Entropy of the lattice gas with at most three particles to a bond on the deltoidal trihexagonal lattice

The infinite deltoidal trihexagonal lattice has sites A to F in each cell (x,y). The bonds are A–B, A–C, A–F(0,−1), B–D(−1,0), B–E, B–E(0,−1), C–D, C–E, C–E(1,−1), D–F, E–F, E–F(−1,0) and their translates, where a bare letter means cell 0. Each site holds n = 0 to 3 particles, and cᵢⱼ is 1 if nᵢ + nⱼ > 3 and otherwise 0. The Boltzmann weight has a factor (1 − cᵢⱼ) for each bond. Z sums these weights on a box of N sites with free boundaries. Bound p = lim (ln Z)/N, the entropy per site.

Bounds are rounded outwards (lower ones down, upper ones up), and the gaps between them come from the printed numbers.

Give the states 0, 1, 2, 3 independent probabilities (1/2, 1/2, 0, 0) on A, D and E; (1/3, 1/3, 1/3, 0) on B, C and F, which breaks no exclusion. No state has an entropy above p, so p ≥ 0.8958.

Order the sites by y, then x, then letter, and write the weight as a product of one factor W per site, which depends on that site and on a few earlier ones, its shield. Summing over the last site turns its W into a number R(shield), and so on backwards, so each site multiplies Z by between min R and max R. Moving a positive factor from some sites in one W to their translates in another leaves p unchanged, and can make R more even. Each site is numbered 0, and its shield 1, 2, … is the first k of its list, but always includes those before the semicolon, with which it interacts.
A: F(0,−1); E(1,−1), D(−1,0), E(0,−1), F(−1,0)
B: A, D(−1,0), E(0,−1); F(−1,0), E(1,−1)
C: A, E(1,−1); F(−1,0), B, F(1,−1)
D: C; E(1,−1), F(−1,0), B, F(1,−1)
E: C, B, F(−1,0); D, E(−1,0)
F: E, D; E(2,−1), E(1,−1), F(1,−1)
States that break an exclusion within the shield cannot occur, and are left out.

With nothing moved, only the sites that interact with site 0 matter.
A: W = (1 − c₀₁), so R(0) = 4, R(1) = 3, R(2) = 2, R(3) = 1.
B: W = (1 − c₀₁)(1 − c₀₂)(1 − c₀₃). The 64 sums run from R(003) = 1 to R(000) = 4.
C: W = (1 − c₀₁)(1 − c₀₂), so R(00) = 4, R(01) = R(10) = R(11) = 3, R(02) = R(12) = R(20) = R(21) = R(22) = 2, and otherwise R = 1.
D: W = (1 − c₀₁), so R(0) = 4, R(1) = 3, R(2) = 2, R(3) = 1.
E: W = (1 − c₀₁)(1 − c₀₂)(1 − c₀₃). The 64 sums run from R(003) = 1 to R(000) = 4.
F: W = (1 − c₀₁)(1 − c₀₂), so R(00) = 4, R(01) = R(10) = R(11) = 3, R(02) = R(12) = R(20) = R(21) = R(22) = 2, and otherwise R = 1.
Hence 1 × 1 × 1 × 1 × 1 × 1 ≤ e^(6p) ≤ 4 × 4 × 4 × 4 × 4 × 4, and 0.000 ≤ p ≤ 1.387.

At k = 1, move factors from 3 of B to 0 of E; 2 of F to 0 of D; 1 of F to 0 of E; 1 of A to 0 of F; 1 of B to 0 of A; 2 of B to 0 of D; 1 of C to 0 of A; 2 of C to 0 of E and 1 of D to 0 of C.
A: W = (1 − c₀₁) · (9/8)^(n₁²) · (18/19)^(n₀²) · (14/15)^(n₀²), so R(0) = 1 + 0.8842 + 0.6113 + 0.3304 ≈ 2.826, R(1) = 1.1250 + 0.9947 + 0.6877 ≈ 2.807, R(2) = 1.602 + 1.416 = 3.018, R(3) = 2.887.
B: W = (1 − c₀₁)(1 − c₀₂)(1 − c₀₃) · (7/6)^n₃ · (19/18)^(n₁² + n₂²). The 64 sums run from R(003) = 1.588 to R(333) = 4.202.
C: W = (1 − c₀₁)(1 − c₀₂) · (15/14)^(n₁² + n₂²) · (7/8)^(n₀²), so R(00) = 2.762, R(01) = R(10) = 2.637, R(02) = R(20) = 2.471, R(03) = R(30) = 1.861, R(11) = 2.825, R(12) = R(21) = 2.647, R(13) = R(31) = 1.994, R(22) = 3.256, R(23) = R(32) = 2.452, R(33) = 3.462.
D: W = (1 − c₀₁) · (5/4)^n₀ · (18/19)^(n₀²) · (8/7)^(−n₀² + n₁²), so R(0) = 1 + 1.036 + 0.738 + 0.361 = 3.135, R(1) = 1.143 + 1.184 + 0.843 = 3.170, R(2) = 1.706 + 1.768 = 3.474, R(3) = 3.326.
E: W = (1 − c₀₁)(1 − c₀₂)(1 − c₀₃) · (6/7)^n₀ · (9/11)^n₀ · (14/15)^(n₀²). The 64 sums run from R(003) = 1.000 to R(000) = 1 + 0.655 + 0.373 + 0.185 = 2.213.
F: W = (1 − c₀₁)(1 − c₀₂) · (4/5)^n₂ · (11/9)^n₁ · (8/9)^(n₀²) · (8/7)^(n₂²), so R(00) = 2.860, R(01) = 2.298, R(02) = 2.062, R(03) = 1.703, R(10) = 3.072, R(11) = 2.808, R(12) = 2.521, R(13) = 2.081, R(20) = 2.822, R(21) = 2.580, R(22) = 3.081, R(23) = 2.544, R(30) = 1.826, R(31) = 1.669, R(32) = 1.993, R(33) = 3.109.
Hence, rounding outwards, 2.807 × 1.587 × 1.860 × 3.134 × 1.000 × 1.669 ≤ e^(6p) ≤ 3.019 × 4.203 × 3.463 × 3.474 × 2.214 × 3.110, and 0.628 ≤ p ≤ 1.160.

Next, arbitrary moved factors are optimized for each side separately, the lower one by a local search. The upper bound is then the Markov entropy decomposition, which replaces the entropy per site by that of a site given its shield. Gaps are relative to Δ ≈ 0.975, the midpoint of the best bounds.
k | shield states | p ≥ | p ≤ | gap/Δ | time
1 | 168 | 0.962 | 1.058 | 9.8% | 0.4 s
2 | 180 | 0.962 | 1.025 | 6.5% | 0.5 s
3 | 336 | 0.962 | 1.014 | 5.3% | 0.7 s
4 | 1,016 | 0.967 | 0.985 | 1.8% | 4 s
5 | 2,700 | 0.967 | 0.983 | 1.6% | 28 s

The Bethe approximation, 0.9786, is not excluded by the bounds. At k = 3, the upper bound is 1.387 with nothing moved, 1.058 with one-site factors and 1.014 with pairs, as with all factors.

The local distribution that attains the k = 5 upper bound has, uncertified, ⟨nᵢ⟩ = 0.768, against 0.750 in the product state. With an added weight w^(nᵢ) for each site, the bounds on p are these.
w | product state ≥ | k = 3 ≥ | k = 3 ≤
4/5 | 0.739 | 0.805 | 0.844
7/8 | 0.799 | 0.866 | 0.910
10/11 | 0.826 | 0.893 | 0.939
1 | 0.895 | 0.962 | 1.014
11/10 | 0.969 | 1.034 | 1.093
8/7 | 1.000 | 1.064 | 1.125
5/4 | 1.074 | 1.135 | 1.203